The lowest band of a hard-walled channel in a stepped magnetic field

H = −∂²/∂x² + (−i∂/∂y − A(x))² + V(x) acts in the continuum strip, with ψ = 0 at x = 0 and ψ = 0 at x = 5. The field B = A′ is 2 for 0 < x < 2, 0 for 2 < x < 3 and 2 for 3 < x < 5, and A(0) = 0. V is −0.5 for 2 < x < 3, and otherwise 0. Enclose E, the bottom of the spectrum.

Bounds are rounded outwards (lower ones down, upper ones up), and the parabolas' minima are rounded down. Gaps come from the printed numbers.

Here A = 2x, 4 and 2x − 2 in turn. For ψ = e^(iky)f(x), the potential for f is (A − k)² + V, with lowest level E(k). The commutator of the two velocities gives H ≥ B + V ≥ −0.5. Keeping some kinetic energy, H ≥ −0.64∂²/∂x² + 0.6B + V, a potential with steps 1.2, −0.5 and 1.2 whose spectrum starts above 0.600.

From above, take f = −4 + 5x − x² on 1 < x < 4, and 0 elsewhere.
x | ∫f² | ∫f′² | ∫Af² | ∫A²f²
1 to 2 | 17/10 | 13/3 | 35/6 | 2132/105
2 to 3 | 47/10 | 1/3 | 94/5 | 376/5
3 to 4 | 17/10 | 13/3 | 233/30 | 1252/35
The best k is ⟨A⟩ ≈ 4.0000, with energy 1.1111 + 16.2069 − 16.0000 − 0.2901 (the last from V), so E ≤ 1.028.

A ranges from 0 to 8, and beyond those k the potential only rises. In between, E(k) − k² is a minimum of functions linear in k, so it's concave and lies above its chords. Fine step potentials bound E(k) at each node:
k | E(k) ≥ | parabola below E back to the last node (rounded) | its minimum
0 | 5.995 | – | –
3 | 1.278 | k² − 4.5723k + 5.9950 | 0.768 at 2.29
3.8 | 0.731 | k² − 7.4838k + 14.7293 | 0.727 at 3.74
4 | 0.705 | k² − 7.9300k + 16.4250 | 0.703 at 3.97
4.2 | 0.731 | k² − 8.0700k + 16.9850 | 0.703 at 4.04
5 | 1.278 | k² − 8.5163k + 18.8593 | 0.727 at 4.26
8 | 5.995 | k² − 11.4277k + 33.4163 | 0.768 at 5.71
The weakest stretch, 3.8 to 4, gives E ≥ 0.703.

Finite elements at k = 4 give E ≤ 0.70592. Adding nodes where the bound is weakest, with each E(k) bounded to five places:
nodes | weakest k | lower | gap/max abs(B) | seconds
2 | 4.00 | −11 | 5.9 | 0.09
4 | 5.34 | −1.1 | 0.90 | 0.1
7 | 3.96 | 0.7045 | 7.1e-4 | 0.2
9 | 3.99 | 0.70579 | 6.5e-5 | 0.3
With 9 nodes, the parabolas stay above the unrounded upper bound outside [3.96, 4.04], so any minimizing k lies there.

At k = 4, ⟨x⟩ ≈ 2.50, ⟨(A − k)²⟩ ≈ 0.301 and E″ ≈ 1.3, and the regions hold 0.2055, 0.5890 and 0.2055 of the state (uncertified).